Ising sawtooth chain, with J₁, J₂, J₃ and h

Each cell of an infinite sawtooth chain has spins a and b, each ±1. A prime marks a spin of the previous cell, and a double prime one of the cell before that. The energy is the sum over cells of w = J₁aa′ + J₂(ab + ab′) + J₃aa″ − h(a + b). Bound the least energy per cell, E₀, over all sequences, for (J₁, J₂, J₃, h) = (1, 6, 5, 7), (−1, −1, 2, 1) and (2, 1, 1, 2).

Write a cell (a, b) as U = ++, X = +−, Y = −+ or D = −−. A sequence is a walk v → v′ on 16 states, the last two cells, and w(x) is the cost of appending x. For any function u, u(v′) − u(v) telescopes, so E₀ ≥ min [w + u(v′) − u(v)] over all steps. Any cycle's mean cost is an upper bound, and the best u reaches the minimum mean cycle.

For (1, 6, 5, 7), no step is cheaper than appending U to YD, so E₀ ≥ −1 − 5 − 14 = −20. Howard's policy iteration chooses one step p from each state, at first the cheapest. It keeps the best cycle, reroutes the states that miss it, and solves u(v) = w − (cycle mean) + u(v′) along p. The next round takes the steps of least w + u(v′). The table gives each round's p, after rerouting, and its u.

v | w(U) | w(X) | w(Y) | w(D) | p₁ | u₁ | p₂ | u₂
UU | 4 | 6 | −18 | 8 | Y | −22/3 | Y | −7/2
UX | −8 | −6 | −6 | 20 | U | −14/3 | U | 3
UY | 2 | 4 | −16 | 10 | Y | 0 | Y | 0
UD | −10 | −8 | −4 | 22 | U | 10/3 | X | −1/2
XU | 4 | 6 | −18 | 8 | Y | −22/3 | Y | −7/2
XX | −8 | −6 | −6 | 20 | U | −14/3 | U | 3
XY | 2 | 4 | −16 | 10 | Y | 0 | Y | 0
XD | −10 | −8 | −4 | 22 | U | 10/3 | X | −1/2
YU | −6 | −4 | −8 | 18 | Y | 8/3 | U | 5
YX | −18 | −16 | 4 | 30 | U | −44/3 | U | −7
YY | −8 | −6 | −6 | 20 | U | 16/3 | X | 3/2
YD | −20 | −18 | 6 | 32 | U | −20/3 | X | −21/2
DU | −6 | −4 | −8 | 18 | Y | 8/3 | U | 5
DX | −18 | −16 | 4 | 30 | U | −44/3 | U | −7
DY | −8 | −6 | −6 | 20 | U | 16/3 | X | 3/2
DD | −20 | −18 | 6 | 32 | U | −20/3 | X | −21/2

Gaps are relative to the full range of the energy per cell, from the minimum to the maximum mean cycle, 93/2.
Round 1: repeating (YUY) gives E₀ ≤ −32/3. A worst step, UD → DX, gives E₀ ≥ −8 − 44/3 − 10/3 = −26, a gap of 33%.
Round 2: repeating (YXUY) gives E₀ ≤ −29/2. Take u = u₂. Then no excess Δ = w + u(v′) − u(v) + 29/2 is negative:

v | u | Δ(U) | Δ(X) | Δ(Y) | Δ(D)
UU | −7/2 | 37/2 | 27 | 0 | 51/2
UX | 3 | 0 | 17/2 | 11/2 | 31
UY | 0 | 43/2 | 23/2 | 0 | 14
UD | −1/2 | 10 | 0 | 25/2 | 53/2
XU | −7/2 | 37/2 | 27 | 0 | 51/2
XX | 3 | 0 | 17/2 | 11/2 | 31
XY | 0 | 43/2 | 23/2 | 0 | 14
XD | −1/2 | 10 | 0 | 25/2 | 53/2
YU | 5 | 0 | 17/2 | 3/2 | 27
YX | −7 | 0 | 17/2 | 51/2 | 51
YY | 3/2 | 10 | 0 | 17/2 | 45/2
YD | −21/2 | 10 | 0 | 65/2 | 93/2
DU | 5 | 0 | 17/2 | 3/2 | 27
DX | −7 | 0 | 17/2 | 51/2 | 51
DY | 3/2 | 10 | 0 | 17/2 | 45/2
DD | −21/2 | 10 | 0 | 65/2 | 93/2

Δ vanishes along YX → XU → UY → YY → YX, which repeats (UYYX), so E₀ = (−2J₂ − 2J₃ − h)/2 = −29/2. No other cycle ties. A cheapest fault, …(UYYX) UYYYX (UYYX)…, pays 17/2 on YY → YY. Now vary J₂ alone. As E₀ is concave, certificates at the crossings and limits (not shown) prove the whole table.

a ground state | E₀ | range
(U) | 2J₂ − 8 | J₂ ≤ −5/2
(UUY) | (2J₂ − 34)/3 | −5/2 ≤ J₂ ≤ −1
(UUYY) | −12 | −1 ≤ J₂ ≤ 7/2
(UYYX) | (−17 − 2J₂)/2 | 7/2 ≤ J₂ ≤ 29/2
(X) | 6 − 2J₂ | J₂ ≥ 29/2

For (−1, −1, 2, 1), no step is cheaper than appending U to YU, so E₀ ≥ −1 − 2 − 2 − 2 = −7.

v | w(U) | w(X) | w(Y) | w(D) | p₁ | u₁ | p₂ | u₂
UU | −3 | 1 | 1 | 1 | U | 0 | D | 0
UX | −1 | 3 | −1 | −1 | U | 2 | D | −2
UY | −1 | 3 | −1 | −1 | U | −2 | Y | −5/2
UD | 1 | 5 | −3 | −3 | Y | −6 | Y | −9/2
XU | −3 | 1 | 1 | 1 | U | 0 | D | 0
XX | −1 | 3 | −1 | −1 | U | 2 | D | −2
XY | −1 | 3 | −1 | −1 | U | −2 | Y | −5/2
XD | 1 | 5 | −3 | −3 | Y | −6 | Y | −9/2
YU | −7 | −3 | 5 | 5 | U | −4 | U | −7/2
YX | −5 | −1 | 3 | 3 | U | −2 | U | −3/2
YY | −5 | −1 | 3 | 3 | U | −6 | U | −5
YD | −3 | 1 | 1 | 1 | U | −4 | U | −3
DU | −7 | −3 | 5 | 5 | U | −4 | U | −7/2
DX | −5 | −1 | 3 | 3 | U | −2 | U | −3/2
DY | −5 | −1 | 3 | 3 | U | −6 | U | −5
DD | −3 | 1 | 1 | 1 | U | −4 | U | −3

Gaps are relative to the full range, 15/2.
Round 1: repeating (U) gives E₀ ≤ −3. A worst step, UX → XD, gives E₀ ≥ −1 − 6 − 2 = −9, a gap of 80%.
Round 2: repeating (DYUU) gives E₀ ≤ −7/2. Take u = u₂. Then no excess Δ = w + u(v′) − u(v) + 7/2 is negative:

v | u | Δ(U) | Δ(X) | Δ(Y) | Δ(D)
UU | 0 | 1/2 | 5/2 | 2 | 0
UX | −2 | 9/2 | 13/2 | 2 | 0
UY | −5/2 | 3/2 | 15/2 | 0 | 2
UD | −9/2 | 11/2 | 23/2 | 0 | 2
XU | 0 | 1/2 | 5/2 | 2 | 0
XX | −2 | 9/2 | 13/2 | 2 | 0
XY | −5/2 | 3/2 | 15/2 | 0 | 2
XD | −9/2 | 11/2 | 23/2 | 0 | 2
YU | −7/2 | 0 | 2 | 19/2 | 15/2
YX | −3/2 | 0 | 2 | 11/2 | 7/2
YY | −5 | 0 | 6 | 13/2 | 17/2
YD | −3 | 0 | 6 | 5/2 | 9/2
DU | −7/2 | 0 | 2 | 19/2 | 15/2
DX | −3/2 | 0 | 2 | 11/2 | 7/2
DY | −5 | 0 | 6 | 13/2 | 17/2
DD | −3 | 0 | 6 | 5/2 | 9/2

Δ vanishes along DY → YU → UU → UD → DY, which repeats (UUDY), so E₀ = (2J₂ − 2J₃ − h)/2 = −7/2. No other cycle ties. A cheapest fault, …(UUDY) UUUDY (UUDY)…, pays 1/2 on UU → UU. Now vary J₂ alone.

a ground state | E₀ | range
(U) | 2J₂ − 1 | J₂ ≤ −3/2
(UUDY) | (2J₂ − 5)/2 | −3/2 ≤ J₂ ≤ −1/2
(UUYY) | −3 | −1/2 ≤ J₂ ≤ 1/2
(UYYX) | (−5 − 2J₂)/2 | 1/2 ≤ J₂ ≤ 7/2
(X) | 1 − 2J₂ | J₂ ≥ 7/2

For (2, 1, 1, 2), no step is cheaper than appending U to YD, so E₀ ≥ −2 − 1 − 4 = −7.

v | w(U) | w(X) | w(Y) | w(D) | p₁ | u₁
UU | 1 | 3 | −5 | 1 | Y | −2
UX | −1 | 1 | −3 | 3 | Y | 0
UY | −3 | −1 | −1 | 5 | U | 0
UD | −5 | −3 | 1 | 7 | U | −2
XU | 1 | 3 | −5 | 1 | Y | −2
XX | −1 | 1 | −3 | 3 | Y | 0
XY | −3 | −1 | −1 | 5 | U | 0
XD | −5 | −3 | 1 | 7 | U | −2
YU | −1 | 1 | −3 | 3 | Y | 0
YX | −3 | −1 | −1 | 5 | U | −2
YY | −5 | −3 | 1 | 7 | U | −2
YD | −7 | −5 | 3 | 9 | U | −4
DU | −1 | 1 | −3 | 3 | Y | 0
DX | −3 | −1 | −1 | 5 | U | −2
DY | −5 | −3 | 1 | 7 | U | −2
DD | −7 | −5 | 3 | 9 | U | −4

Round 1: repeating (UY) gives E₀ ≤ −3. Take u = u₁. Then no excess Δ = w + u(v′) − u(v) + 3 is negative:

v | u | Δ(U) | Δ(X) | Δ(Y) | Δ(D)
UU | −2 | 4 | 8 | 0 | 4
UX | 0 | 0 | 4 | 0 | 4
UY | 0 | 0 | 0 | 0 | 4
UD | −2 | 0 | 0 | 4 | 8
XU | −2 | 4 | 8 | 0 | 4
XX | 0 | 0 | 4 | 0 | 4
XY | 0 | 0 | 0 | 0 | 4
XD | −2 | 0 | 0 | 4 | 8
YU | 0 | 0 | 4 | 0 | 4
YX | −2 | 0 | 4 | 4 | 8
YY | −2 | 0 | 0 | 4 | 8
YD | −4 | 0 | 0 | 8 | 12
DU | 0 | 0 | 4 | 0 | 4
DX | −2 | 0 | 4 | 4 | 8
DY | −2 | 0 | 0 | 4 | 8
DD | −4 | 0 | 0 | 8 | 12

Δ vanishes along UY → YU → UY, which repeats (UY), so E₀ = J₃ − J₁ − h = −3. Other cycles, such as (UUY), (UYX), (UYY) and (UYYX), have no excess either. In all, 10 steps on 6 states lie on such cycles. The largest eigenvalue of their adjacency matrix is the root 1.8084 of x⁴ − x² − 3x − 2, whose logarithm, 0.592, is the residual entropy per cell. Now vary h ≥ 0 alone.

a ground state | E₀ | range
(UYYX) | (−4 − h)/2 | 0 ≤ h ≤ 2
(UUY) | (−1 − 4h)/3 | 2 ≤ h ≤ 8
(U) | 5 − 2h | h ≥ 8